Classical Heisenberg spins on the fcc lattice, with J₁, J₃ and J₄

The infinite fcc lattice consists of the integer points (x, y, z) with x + y + z even, with metric R² = x² + y² + z². Each site has a classical unit vector S in three dimensions, and H = Σ J Sᵢ·Sⱼ, counting each pair once, with couplings labelled by symmetry class.

class | R² | example | pairs per site
1 | 2 | (0,0,0) to (1,1,0) | 6
3 | 6 | (0,0,0) to (2,1,1) | 12
4 | 8 | (0,0,0) to (2,2,0) | 6

Bound the ground-state energy per site, E₀, for (J₁, J₃, J₄) = (2, 2, 1), (10, 4, 1), (6, 1, 1) and (4, −1, −1).

Decimal bounds are rounded outwards (lower ones down, upper ones up). Gaps come from the printed bounds.

The Luttinger–Tisza method relaxes |S| = 1 on every site to ⟨|S|²⟩ = 1 on average. The energy is then a quadratic form in Fourier modes, so E₀ ≥ min λ(k), where λ is Λ = ½ Σ J e^(ik·r), summed over the separations r. Here k·r = ux + vy + wz.
Λ = 2J₁(cos u cos v + cos u cos w + cos v cos w) + 4J₃(cos 2u cos v cos w + cos u cos 2v cos w + cos u cos v cos 2w) + 2J₄(cos 2u cos 2v + cos 2u cos 2w + cos 2v cos 2w)

Symmetric points of the zone give:
k₁ = (0°, 0°, 0°): 6J₁ + 12J₃ + 6J₄
k₂ = (180°, 0°, 0°): 6J₄ − 2J₁ − 4J₃
k₃ = (180°, 90°, 0°): 4J₃ − 2J₁ − 2J₄
k₄ = (90°, 90°, 90°): 6J₄

For (2, 2, 1), in terms of each class's mean C = ⟨Sᵢ·Sⱼ⟩, the energy per site is E = 12C₁ + 24C₃ + 6C₄ ≥ −42. A squared sum of the spins a, b, c, … of a cluster is never negative, and averaging it over the cluster's symmetry images constrains these means. Brackets give the classes of its pairs. Elaborate squares can do better than simple ones, but are listed only where they match the best bound from λ.
On the equilateral triangle a (1,2,−1), b (0,0,0), c (2,1,1) [all pairs in class 3], ⟨|a + b + c|²⟩ = 3 + 6C₃, so L₁ = 1 + 2C₃ ≥ 0.
On the 6-site cluster a (0,0,0), b (2,2,0), c (0,1,1), d (1,2,1), e (2,0,2), f (1,1,2) [ac, bd, cd, cf, df, ef in class 1; ad, af, bc, bf, ce, de in 3; ab, ae, be in 4], ⟨|a + b + c + d + e + f|²⟩ = 6 + 12C₁ + 12C₃ + 6C₄, so L₂ = 1 + 2C₁ + 2C₃ + C₄ ≥ 0. So E + 12 = 6L₁ + 6L₂ ≥ 0.
In floating point, λ = 42, −6, 2, 6 at the symmetric points. A numerical search suggests the line k = (q, 0, 0). Along it, with t = cos q, λ = 24t² + 24t − 6, which is least at t = −1/2, where it is −12. The least found is −12, at k = (120°, 0°, 0°).
Coplanar spins at azimuth k·r on the site at r, with k = (120°, 0°, 0°), all at polar angle 90° (as whenever none is given), have C = (0, −1/2, 0) and E = −12. So E₀ = −12. Relative to the size of the upper bound, the gaps were 250% (bonds) and 0 (squares). The lower bound used only ⟨|S|²⟩ = 1, so it holds for every mode. The uniform mode has eigenvalue 42, so at magnetization M, E ≥ −12 + 54M², and a field h ≥ 108, which adds −hM, saturates the spins.

For (10, 4, 1), E = 60C₁ + 48C₃ + 6C₄ ≥ −114.
On the regular tetrahedron a (0,0,0), b (1,1,0), c (1,0,1), d (0,1,1) [all pairs in class 1], ⟨|a + b + c + d|²⟩ = 4 + 12C₁, so L₃ = 1 + 3C₁ ≥ 0.
On the tetrahedron a (0,−1,−1), b (2,0,0), c (1,1,0), d (1,0,1) [bc, bd, cd in 1; ab, ac, ad in 3], ⟨|a + b + c + d|²⟩ = 4 + 6C₁ + 6C₃, so L₄ = 2 + 3C₁ + 3C₃ ≥ 0.
On a (0,0,0), b (2,2,0), c (1,0,1), d (0,1,1), e (1,1,2) [ac, ad, cd, ce, de in 1; ae, bc, bd, be in 3; ab in 4], L₅ = ⟨|a + b + c + d + e|²⟩ = 5 + 10C₁ + 8C₃ + 2C₄ ≥ 0. So E + 33 = 2L₃ + 8L₄ + 3L₅ ≥ 0.
Here λ = 114, −30, −6, 6 at the symmetric points. A numerical search suggests the line k = (q, 0, 0). Along it, with t = cos q, λ = 40t² + 72t + 2, which is least at t = −9/10, where it is −152/5. The least found is −152/5, at k = (154.2°, 0°, 0°). A grid of N steps along each reciprocal period misses at most B(2π/N)²/8, where B sums bounds on Λ's second derivatives in those phases. With B = 342, the grids N = 8, 64, 8192 (refined only where needed, in interval arithmetic) have the least λ = −30, −30.3869, −152/5, and so prove E₀ ≥ −56.4, −30.80, −30.4001, in 0.3 s.
Coplanar spins with k = (154.2°, 0°, 0°) have C = (−0.26688, −0.39316, 0.74743) and E ≤ −30.3999. So −30.4001 ≤ E₀ ≤ −30.3999. The gaps were 275% (bonds), 8.6% (squares) and 0.00066% (Luttinger–Tisza, all from the grid and rounding).

For (6, 1, 1), E = 36C₁ + 12C₃ + 6C₄ ≥ −54.
On the centred hexagon a (0,1,−1), b (1,2,−1), c (0,0,0), d (1,1,0), e (2,2,0), f (1,0,1), g (2,1,1) [ab, ac, ad, bd, be, cd, cf, de, df, dg, eg, fg in 1; ae, af, bc, bg, cg, ef in 3; ag, bf, ce in 4], ⟨|a + b + c + 2d + e + f + g|²⟩ = 10 + 36C₁ + 12C₃ + 6C₄, so L₆ = 5 + 18C₁ + 6C₃ + 3C₄ ≥ 0. So E + 10 = 2L₆ ≥ 0.
Here λ = 54, −10, −10, 6 at the symmetric points. The least found is −10, at k₂ and k₃.
Collinear spins with k = (180°, 0°, 0°) have C = (−1/3, −1/3, 1) and E = −10. So E₀ = −10. The gaps were 440% (bonds) and 0 (squares).

For (4, −1, −1), E = 24C₁ − 12C₃ − 6C₄ ≥ −42.
On the octahedron a (1,0,−1), b (0,1,−1), c (0,0,0), d (2,2,0), e (2,1,1), f (1,2,1) [ab, ac, bc, de, df, ef in 1; ad, ae, bd, bf, ce, cf in 3; af, be, cd in 4], ⟨|a + b + c − d − e − f|²⟩ = 6 + 12C₁ − 12C₃ − 6C₄, so L₇ = 1 + 2C₁ − 2C₃ − C₄ ≥ 0. So E + 10 = 4L₃ + 6L₇ ≥ 0.
Here λ = 6, −10, −10, −6 at the symmetric points. The least found is −10, at k₂ and k₃.
Collinear spins with k = (180°, 0°, 0°) have C = (−1/3, −1/3, 1) and E = −10. So E₀ = −10. The gaps were 320% (bonds) and 0 (squares).